The two lowest S levels of four bosons on a centre of charge 4, by Lehmann's method

Four identical spinless bosons of unit mass and charge −1 move around a fixed charge Z = 4. In the continuum and in atomic units, H = Σᵢ(pᵢ²/2 − 4/rᵢ) + Σᵢ<ⱼ 1/rᵢⱼ. The sector S has L = 0 and even parity, with multiplets at E₁ ≤ E₂ ≤ …. Enclose E₁ and E₂.

Bounds and ranges are rounded outwards (lower ends down, upper ends up), with c and η rounded up. Gaps and the last table's ranges come from the printed numbers.

For a large nuclear charge Z, first-order perturbation theory gives:
order as Z → ∞ | configuration | energy | at Z = 4
1 | 1s⁴ | −(2)Z² + 3.7500Z | −17.00
2 | 1s³2s | −(13/8)Z² + 2.5705Z | −15.72
3 | 1s³3s | −(14/9)Z² + 2.1908Z | −16.13
At Z = 4 these estimates are out of order, so the labels needn't carry over.

Lehmann's method needs a proved count of the S levels below some ρ. Bazley's inequality 1/r₁₂ ≥ P(P r₁₂ P)⁻¹P gives solvable Hamiltonians below H, where P projects on pairs from a set of hydrogenic and compact Slater-type orbitals. All omitted orbitals of each l are lowered to the first of them (marked ≥) and feel no repulsion, so the lowest state that uses one is infinitely degenerate, and caps every bound.
orbitals | states | cap (core + omitted orbitals) | E₁ ≥ | E₂ ≥ | E₃ ≥
no repulsion | – | – | −32 | −26 | −24.889
1s–3s | 15 | S + ≥4s at −18.880 | −20.929 | −18.880 | −18.880
1s–9s, 2p + 9 compact | 3076 | S + ≥10s at −17.493 | −19.459 | −17.596 | −17.493
1s–9s, 2p + 14 compact | 6995 | S + ≥10s at −17.463 | −19.408 | −17.564 | −17.463
1s–9s, 2p + 25 compact | 29809 | S + ≥10s at −17.436 | −19.364 | −17.536 | −17.436
1s–10s, 2p + 25 compact | 32345 | S + ≥11s at −17.423 | −19.367 | −17.539 | −17.429
1s–10s, 2p–3p + 25 compact | 36386 | S + ≥11s at −17.423 | −19.367 | −17.538 | −17.429

From above, 500 Gaussians exp(−Σ aᵢⱼ rᵢ·rⱼ), projected on S, give E₁ ≤ −19.2743866 and E₂ ≤ −17.47717. E₁ and E₂ are at least 1.7 apart; E₂ and E₃ are at least 0.048 apart. So exactly two levels lie below ρ = −17.429.

If (H − x)(H − ρ)/(H + c) is negative on a j-dimensional trial space, with H + c > 0, at least j levels lie between x and ρ. For normalized Ritz vectors ψᵢ with values Uᵢ, the inverse is needed only on Rᵢ = (H − Uᵢ)ψᵢ, and only from above (Goerisch). Split H into kinetic and potential energy, T + V. In this sector H ≥ −19.364, so a dilation gives 0.76T + V ≥ −19.364/0.76. Hence H + c ≥ 0.24(T + 4) for c = 26.44 ≥ 0.24 × 4 + 19.364/0.76. Heat kernels then give a matrix η ≥ ⟨Rᵢ,(T + 4)⁻¹Rⱼ⟩. As (ρ + c)/0.24 ≤ 37.6, level i loses about 37.6ηᵢᵢ/(ρ − Uᵢ) while that is well below the spacings. Otherwise a higher vector's loss can drag down the levels beneath it. The proved bounds solve the whole 2×2 problem, in ball arithmetic.
15 Gaussians (2.8 s):
  U₁ = −19.242, ‖R₁‖² = 62.8, η₁₁ = 0.0284, proved E₁ ≥ −25.38
  U₂ = −17.4452, ‖R₂‖² = 56.5, η₂₂ = 0.0291, proved E₂ ≥ −19.79
50 Gaussians (11 s):
  U₁ = −19.2721, ‖R₁‖² = 19.6, η₁₁ = 0.00217, proved E₁ ≥ −19.3167
  U₂ = −17.4743, ‖R₂‖² = 17.0, η₂₂ = 0.00219, proved E₂ ≥ −18.98
180 Gaussians (91 s):
  U₁ = −19.27430, ‖R₁‖² = 4.61, loss ≈ 37.6 × 8.44×10⁻⁵/1.85 = 0.0017, proved E₁ ≥ −19.27603
  U₂ = −17.4770, ‖R₂‖² = 4.46, loss ≈ 37.6 × 1.05×10⁻⁴/0.0480 = 0.082, proved E₂ ≥ −17.5577
500 Gaussians (730 s):
  U₁ = −19.2743866, ‖R₁‖² = 1.47, loss ≈ 37.6 × 4.20×10⁻⁶/1.85 = 8.5×10⁻⁵, proved E₁ ≥ −19.2744720
  U₂ = −17.47717, ‖R₂‖² = 1.35, loss ≈ 37.6 × 5.59×10⁻⁶/0.0482 = 0.0044, proved E₂ ≥ −17.48154

Lower bounds with 500 Gaussians, and gaps relative to binding energies of about 1.97 and 0.177:
method | E₁ | E₂
comparison Hamiltonian | −19.364 (4.5%) | −17.536 (33%)
Lehmann without the weight 1/(H + c) | −45.6 (1300%) | −20.08 (1500%)
one vector, ρ = the next comparison level | −19.2744762 (0.0045%) | −17.48154 (2.5%)
one vector, ρ = the bound just proved for the level above | −19.2744740 (0.0044%) | −17.48154 (2.5%)
both vectors together | −19.2744720 (0.0043%) | −17.48154 (2.5%)
For E₁, moving ρ from −17.536 to −17.429 by including the higher vector hardly changes the gap.

The S continuum starts at the lowest S level of three bosons, which a separate calculation puts in [−17.299959, −17.299951]. The best enclosures follow, with each binding energy also written as 0.5/ν². The last two columns are the trial states', and uncertified.
i | Eᵢ | Eᵢ − E₁ | binding | ν | ⟨Σrᵢ⟩ | repulsion
1 | [−19.2744720, −19.2743866] | 0 | [1.974427, 1.974521] | [0.503215, 0.503228] | 2.13 | 10.44
2 | [−17.48154, −17.47717] | [1.7928, 1.7974] | [0.1772, 0.1816] | [1.659, 1.680] | 5.69 | 6.792